Delsarte–Yudin bounds for 18 particles on a circle with the flat-topped repulsion exp(−(r/1.5)⁸)

N = 18 classical particles lie on the unit circle in ℝ², and r is the chord between two. The energy E sums exp(−(r/1.5)⁸) over all 153 pairs, and E₀ is its minimum. Particles may coincide.

Bounds, including those on the energy's second difference in N, are rounded outwards (lower ones down, upper ones up). Gaps and the slack on the trial come from the printed bounds.

Write exp(−(r/1.5)⁸) as f(t), with t = x·y = 1 − r²/2. For a pair at the angle θ put P_k(t) = cos kθ. By the addition theorem, each structure factor S_k = 1 + (1/9) Σ_pairs P_k(t) is a sum of squares. For h = Σ c_k P_k,
E = 162 c₀ − 9 h(1) + Σ_pairs (f − h) + 9 Σ_(k≥1) c_k S_k,
so E₀ ≥ 162 c₀ − 9 h(1) if h ≤ f and c₁, c₂, … ≥ 0. Numerically f = 0.506 + 0.609 P₁ − 0.0116 P₂ − 0.142 P₃ + 0.00858 P₄ + 0.0419 P₅ − 0.00530 P₆ + … The negative P₂ term rules out h = f.

Linear programs find h, and interval arithmetic proves h ≤ f. The dual optimum (uncertified) gives a particle w partners at each contact point t, and its first negative S_k shows the least degree worth trying next.
degree | t (w) with w ≥ 0.01 | f(t) | lower bound | next S_k ≤ −0.002 (k ≤ 30) | seconds
1 | −0.391 (12.9), 1 (4.1) | 0.097, 1 | 47.78 | S₂ = −3.9 | 0.03
2 | −0.5 (12), 1 (5) | 0.042, 1 | 49.579717 | – | 0.04

The best of 300 descents puts the particles on 3 sites, to within r = 0.02: 3 sites holding 6. Pairs of sites lie at t = −1/2 (×3). Its S_k start 0, 0, 18, 0, 0, 18. Its verified energy gives 49.579717 ≤ E₀ ≤ 49.579718. Random positions average 77.49, so the correlation energy (the amount that the upper bound saves) is 27.91. Relative to the correlation energy, the gap is 6.4% at degree 1 and under 0.0001% at 2.

A short certificate is exactly
h = 0.36159 + 0.5447 P₁ + 0.0937 P₂,
with h ≤ f proved on 14 subintervals. It has h(1) = 0.99999 against f(1) = 1, so E₀ ≥ 49.57767. Its slack on the trial is 0.00205. From unrounded values, the S_k supply under 0.1% of that. The table shares out the rest, assigning the trial's pairs to the nearest local minimum of f − h.
t | P₁, P₂ | f | h | pairs | share of slack
−0.5 | −0.5, −0.5 | 0.04240 | 0.04239 | 108 | 78.0%
1 | 1, 1 | 1.00000 | 0.99999 | 45 | 22.0%

The same h gives E₀ ≥ 0.180795N² − 0.499995N for every N.
N | lower | trial's sites × occupancy | upper
16 | 38.283 | 1×6 + 2×5 | 38.589
17 | 43.749 | 2×6 + 1×5 | 44.053
18 | 49.57767 | 3×6 | 49.579718
19 | 55.767 | 1×7 + 2×6 | 56.073
20 | 62.318 | 2×7 + 1×6 | 62.622
With the best bounds for 18, this puts E₀(19) − 2E₀(18) + E₀(17) between 0.35 and 0.97.

Must particles come close? If all pairs have r ≥ r₀, h ≤ f is only needed there, and degree 30 gives E ≥ 49.6139 for r₀ = 0.02. That exceeds the upper bound, so every ground state has a pair with r < 0.02.